Building the Kantorovich potential of four electrons on 7 sites of a body-centred cubic lattice

A finite lattice model has four electrons, at most one per site. With coordinates in units of 1/√3, the sites are A (1,0,0), B (1,2,0), C (0,1,1), D (2,1,1), E (1,0,2), F (3,0,2), G (1,2,2). The Coulomb pair energy 100/r is rounded to w = 100, 87, 61, 52, 50 at squared distances r² = 1, 4/3, 8/3, 11/3, 4. The mean occupations are ρ = A 0.45, B 0.45, C 0.95, D 0.95, E 0.45, F 0.35, G 0.4. A plan is a mixture of configurations (lists of occupied sites) with these means, and V is the least mean repulsion of any plan. No quantum state with these occupations has less.

The pair energies are
   B   C   D   E   F   G
A 87 100 100  87  61  61
B    100 100  61  50  87
C         87 100  52 100
D            100 100 100
E                 87  87
F                     61

Given any potential u on the sites, call a configuration's repulsion minus its sum of u its net energy. If c is the lowest of the 35 net energies, averaging gives V ≥ c + Σ u_i ρ_i. Start from the Hartree potential Σ_{j≠i} w_ij ρ_j, rounded: u = A 314, B 309, C 276, D 293, E 322, F 258, G 317. The lowest is ABEG, with c = 470 − 314 − 309 − 322 − 317 = −792, so V ≥ −792 + 1182.9 = 390.9.

If every lowest configuration has at most k electrons in a set S, but ρ(S) > k, raising u on S by δ gains δ(ρ(S) − k), until a fuller configuration ties. Each step scans many sets for an S with a large gain. It lists the configurations that are lowest, then one that ties with them soonest and its present net energy. A site written twice counts double, and is raised by 2δ.
1. S = CD has ρ = 1.9 but gets none from ABEG. ACFG has 1 there, at 435 − 314 − 276 − 258 − 317 = −730, so δ = 62. Now u = (314, 309, 338, 355, 322, 258, 317), c = −792, V ≥ 508.7.
2. S = D has ρ = 0.95 but gets none from ABEG, ACFG. ACDG has 1 there, at 548 − 314 − 338 − 355 − 317 = −776, so δ = 16. Now u = (314, 309, 338, 371, 322, 258, 317), c = −792, V ≥ 523.9.
3. S = ACDEF has ρ = 3.15 but gets at most 3 from ABEG, ACDG, ACFG, BCDE. ACDF has 4 there, at 500 − 314 − 338 − 371 − 258 = −781, so δ = 11. Now u = (325, 309, 349, 382, 333, 269, 317), c = −825, V ≥ 525.55.
4. S = CDEFG has ρ = 3.1 but gets 3 from ACDF, ACDG, ACFG, BCDE. CDFG has 4 there, at 500 − 349 − 382 − 269 − 317 = −817, so δ = 8. Now u = (325, 309, 357, 390, 341, 277, 325), c = −849, V ≥ 526.35.
5. S = ABDEFG has ρ = 3.05 but gets 3 from ACDF, ACDG, ACFG, BCDE, CDFG. ADEG has 4 there, at 535 − 325 − 390 − 341 − 325 = −846, so δ = 3. Now u = (328, 312, 357, 393, 344, 280, 328), c = −858, V ≥ 526.5.
6. S = ABBDFG has ρ = 3.05 but gets 3 from ACDF, ACDG, ACFG, ADEG, BCDE, CDFG. BCDF has 4 there, at 489 − 312 − 357 − 393 − 280 = −853, so δ = 5. Now u = (333, 322, 357, 398, 344, 285, 333), c = −873, V ≥ 526.75.

The lowest configurations can now be mixed into ρ, and such a plan attains the bound:
probability | configuration | repulsion | sum of u
0.4 | BCDE | 100 + 100 + 61 + 87 + 100 + 100 = 548 | 1421
0.2 | ACDG | 100 + 100 + 61 + 87 + 100 + 100 = 548 | 1421
0.15 | ACDF | 100 + 100 + 61 + 87 + 52 + 100 = 500 | 1373
0.1 | CDFG | 87 + 52 + 100 + 100 + 100 + 61 = 500 | 1373
0.05 | ACFG | 100 + 61 + 61 + 52 + 100 + 61 = 435 | 1308
0.05 | ADEG | 100 + 87 + 61 + 100 + 100 + 87 = 535 | 1408
0.05 | BCDF | 100 + 100 + 50 + 87 + 52 + 100 = 489 | 1362
Hence V = 0.4·548 + 0.2·548 + 0.15·500 + 0.1·500 + 0.05·435 + 0.05·535 + 0.05·489 = 526.75, which is 64.42 below the mean field, Σ_{i<j} w_ij ρ_i ρ_j = 591.17. Relative to that 64.42, the gap was 211% initially, 28% after step 1, 1.9% after step 3 and 0.39% after step 5.